Weighted clusters for the transverse-field Ising antiferromagnet on a planar tiling (3³.4; 3.4.9.4; 3.9.4.9), J = (1, 1, 1, 1), h = 1.5

Spins 1/2 with Pauli matrices X, Y, Z sit on an infinite planar tiling with the polygons (3³.4; 3.4.9.4; 3.9.4.9) around its vertices. Its 2D cell has nine sites (A1 to A3, B1 to B3, C1 to C3), and A2(0,−1) is A2 shifted by (0,−1) cells. Each cell's 18 bonds form four symmetry classes:
class 1, J₁ = 1: A1–B1, A1–B2, A2–B1, A2–B3, A3–B2, A3–B3 (making hexagons)
class 2, J₂ = 1: B1–C1, B1–C2, B2–C1, B2–C3, B3–C2, B3–C3 (making hexagons)
class 3, J₃ = 1: A1–A2(0,−1), A1–A3(1,−1), A2–A3(1,0) (making triangles)
class 4, J₄ = 1: C1–C2, C1–C3, C2–C3 (making triangles)
H = Σ J ZᵢZⱼ − h Σ Xᵢ counts each bond once, with h = 1.5. Bound the ground-state energy per site, e.

Bounds are rounded outwards (lower ones down, upper ones up). Unless stated otherwise, gaps and percentages come from the printed numbers.

Let z₁, z₂, z₃, z₄ be the means of ⟨ZZ⟩ over each class and x(A), x(B), x(C) those of ⟨X⟩ over each letter's sites. Then e = (2/3)z₁ + (2/3)z₂ + (1/3)z₃ + (1/3)z₄ − 0.5 x(A) − 0.5 x(B) − 0.5 x(C). A site's X term anticommutes with its half of its bonds, of norm 2 at an A site, 2 at a B site and 2 at a C site. Their squares add, so e ≥ −(1/3)√(1.5² + 2²) − (1/3)√(1.5² + 2²) − (1/3)√(1.5² + 2²) ≥ −2.5000.

Any state bounds e from above. These repeat a unit along the given cell vectors, perhaps with commuting or disjoint gates on top, so that interval arithmetic can evaluate them on the infinite lattice.
optimized unit | repeated by | e ≤
18 unentangled spins | (1,0) (1,−2) | −1.7323
18 spins with 36 commuting gates exp(−iθSᶻSᶻ), one a bond, in local axes | (1,0) (1,−2) | −1.7858
one 16-site and one 11-site cluster | (2,−1) (1,−2) | −1.7944
one 16-site and one 11-site cluster joined by two 4-site and two 3-site gates | (2,−1) (1,−2) | −1.8046

For Anderson's cluster bound, spread one cell's total couplings, 6 for z₁, 6 for z₂, 3 for z₃, 3 for z₄, −4.5 for x(A), −4.5 for x(B) and −4.5 for x(C), over the matching terms in a cluster, to make an operator W. Averaged over its symmetry copies, ⟨W⟩ = 9e in the ground state, so e ≥ λ/9 for its lowest eigenvalue λ. The weights can be tuned, and other terms added with weights that cancel over equivalent places, since neither changes that average. These are five of 35 clusters tried with tuned weights, each the best trade-off of bound and simplicity in its size range, except IV, picked as a weaker contrast:
I, a class-1 bond with five of its six neighbours: A1, B1, C1, B2, C2, A3(1,−1), A2(0,−1)
II, a class-1 bond with its six neighbours and one further site: A1, B1, C1, B2, C2, A3(1,−1), A2(0,−1), C3, A2
III, A1 with its four neighbours and six further sites: A1, B1, B2, C1, C2, C3, B3, A2(0,−1), A3(1,−1), A2, A3
IV, a class-3 bond with its five neighbours and four further sites: A1, A2(0,−1), A3(1,−1), B2, B3(0,−1), B1, B1(0,−1), C1, C2(0,−1), C3, C3(0,−1)
V, a triangle with four of its five neighbours and five further sites: B1, C1, C2, B2, B3, A3, A1, A2, A3(1,0), A3(1,−1), A2(−1,0), A1(−1,1)

The table has certified lower bounds on e, with the number of free weights in brackets. The gap is from a row's best bound to the best trial state's energy, relative to that energy's magnitude, 1.8046.
cluster | sites | bonds by class | equal weights | tuned weights | added pair terms | added three-site terms | gap | seconds
I | 7 | 2+3+3+1 | −2.0269 | −1.8919 (9) | −1.8838 (28) | −1.8816 (96) | 4.3% | 1
II | 9 | 3+4+3+3 | −1.9387 | −1.8448 (15) | −1.8344 (63) | not run | 1.7% | 6
III | 11 | 6+6+3+3 | −1.8664 | −1.8331 (10) | −1.8255 (43) | not run | 1.2% | 5
IV | 11 | 4+6+3+2 | −1.9664 | −1.8849 (7) | −1.8753 (24) | not run | 3.9% | 2
V | 12 | 6+4+5+1 | −1.9643 | −1.8712 (9) | −1.8469 (49) | not run | 2.3% | 17
On III, tuned weights close 54% of the gap from −1.8664 and added pair terms 12%. The 9 sites of II beat the 11 of IV by 0.0409.

Number the sites of III from 1 to 11. Each row's terms share its weight evenly.
for | terms | equal weight | mean in a ground state of that W | tuned weight
z₁ | 1–2, 1–3 | 2 | −0.659 | 3.8
z₁ | 2–10, 3–11 | 2 | −0.639 | 1.6
z₁ | 7–10, 7–11 | 2 | −0.634 | 0.6
z₂ | 2–4, 3–4 | 2 | −0.346 | 2.4
z₂ | 2–5, 3–6 | 2 | −0.342 | 2.4
z₂ | 5–7, 6–7 | 2 | −0.342 | 1.2
z₃ | 1–8, 1–9 | 2 | −0.322 | 2.3
z₃ | 8–9 | 1 | −0.172 | 0.7
z₄ | 4–5, 4–6 | 2 | −0.019 | 2.2
z₄ | 5–6 | 1 | −0.021 | 0.8
x(A) | 1 | −0.9 | 0.543 | −3.3
x(A) | 8, 9 | −1.8 | 0.882 | −0.1
x(A) | 10, 11 | −1.8 | 0.628 | −1.1
x(B) | 2, 3 | −3 | 0.627 | −4
x(B) | 7 | −1.5 | 0.636 | −0.5
x(C) | 4 | −1.5 | 0.877 | −2
x(C) | 5, 6 | −3 | 0.879 | −2.5
Equal weights let x(A) be 0.543 on site 1 but 0.882 on the equivalent site 8. Tuning gives these two terms the weights −3.3 and −0.050, and both means become 0.729 in a mixture of the tuned W's lowest states. With these rounded weights, interval Cholesky factorization proves W ≥ −16.5051, so e ≥ −1.8339. The table's −1.8331 comes from a separate certificate, with the weights tuned to seven decimals.

That optimum still tells apart operators that the lattice makes equivalent. Added terms equalize the sets (a), (b) and (c) in turn, each the best of up to four tried, using four of the 33 further free weights.
set | added terms | mean just before its turn | weight
(a) | Y₁Y₈, Y₁Y₉ | 0.155 | −0.4
(a) | Y₈Y₉ | 0.568 | 0.4
(b) | Z₁Z₅, Z₁Z₆ | 0.204 | −0.17
(b) | Z₄Z₁₀, Z₄Z₁₁ | 0.239 | 0.26
(b) | Z₆Z₁₀, Z₅Z₁₁ | 0.191 | −0.09
(c) | X₁X₈, X₁X₉ | 0.531 | 0.39
(c) | X₈X₉ | 0.492 | −0.39
The 17 earlier weights are now 4.31, 1.69, 0, 2.42, 2.58, 1, 2.17, 0.83, 2.1, 0.9, −3.67, −0.24, −0.59, −4.46, −0.04, −1.52, −2.98. With this rounding, W ≥ −16.4417, so e ≥ −1.8269, a gain of 0.007. With unrounded weights, the three steps bring 72%, 10% and 18% of the gain. The table's −1.8255 comes from a separate certificate, with all 43 free weights tuned to seven decimals.

The best lower bound is the table's entry for III with added pair terms, whose certificate isn't printed. So −1.8255 ≤ e ≤ −1.8046, which is 0.0723 to 0.0932 below the unentangled state's −1.7323. Diagonalizing 9 sites with periods (1,0) (0,1) gives an uncertified −1.7426, which the upper bound rules out for the infinite lattice.
uncertified mean | optimum of cluster III | best trial state | difference × coefficient in e
z₁ | −0.5414 | −0.5617 | −0.0135
z₂ | −0.3183 | −0.3303 | −0.0080
z₃ | −0.2678 | −0.2601 | 0.0026
z₄ | −0.0480 | −0.0335 | 0.0048
x(A) | 0.7144 | 0.6774 | 0.0185
x(B) | 0.6949 | 0.6658 | 0.0146
x(C) | 0.8847 | 0.8810 | 0.0019
The last column adds up to 0.0209, which is cluster III's gap.

Retuning cluster III, without added terms, at other values of h gives these bounds, beside some of its uncertified means:
h | e ≥ | x(A) | x(B) | x(C)
0 | −1.1112 | 0.00 | 0.00 | 0.00
0.5 | −1.2532 | 0.23 | 0.18 | 0.71
1 | −1.4906 | 0.50 | 0.43 | 0.81
2 | −2.2451 | 0.85 | 0.83 | 0.92
2.5 | −2.6931 | 0.91 | 0.90 | 0.95
3.5 | −3.6364 | 0.96 | 0.95 | 0.97
Used as a trial state at another h, the original ground state has energy e + (−(1/3)x(A) − (1/3)x(B) − (1/3)x(C))(h − 1.5), which can't be below that row's bound. Since e ≤ −1.8046, h = 2 gives (1/3)x(A) + (1/3)x(B) + (1/3)x(C) ≤ (−2.2451 + 1.8046)/(−0.5) ≤ 0.881 and h = 1 gives (1/3)x(A) + (1/3)x(B) + (1/3)x(C) ≥ (−1.4906 + 1.8046)/0.5 ≥ 0.628.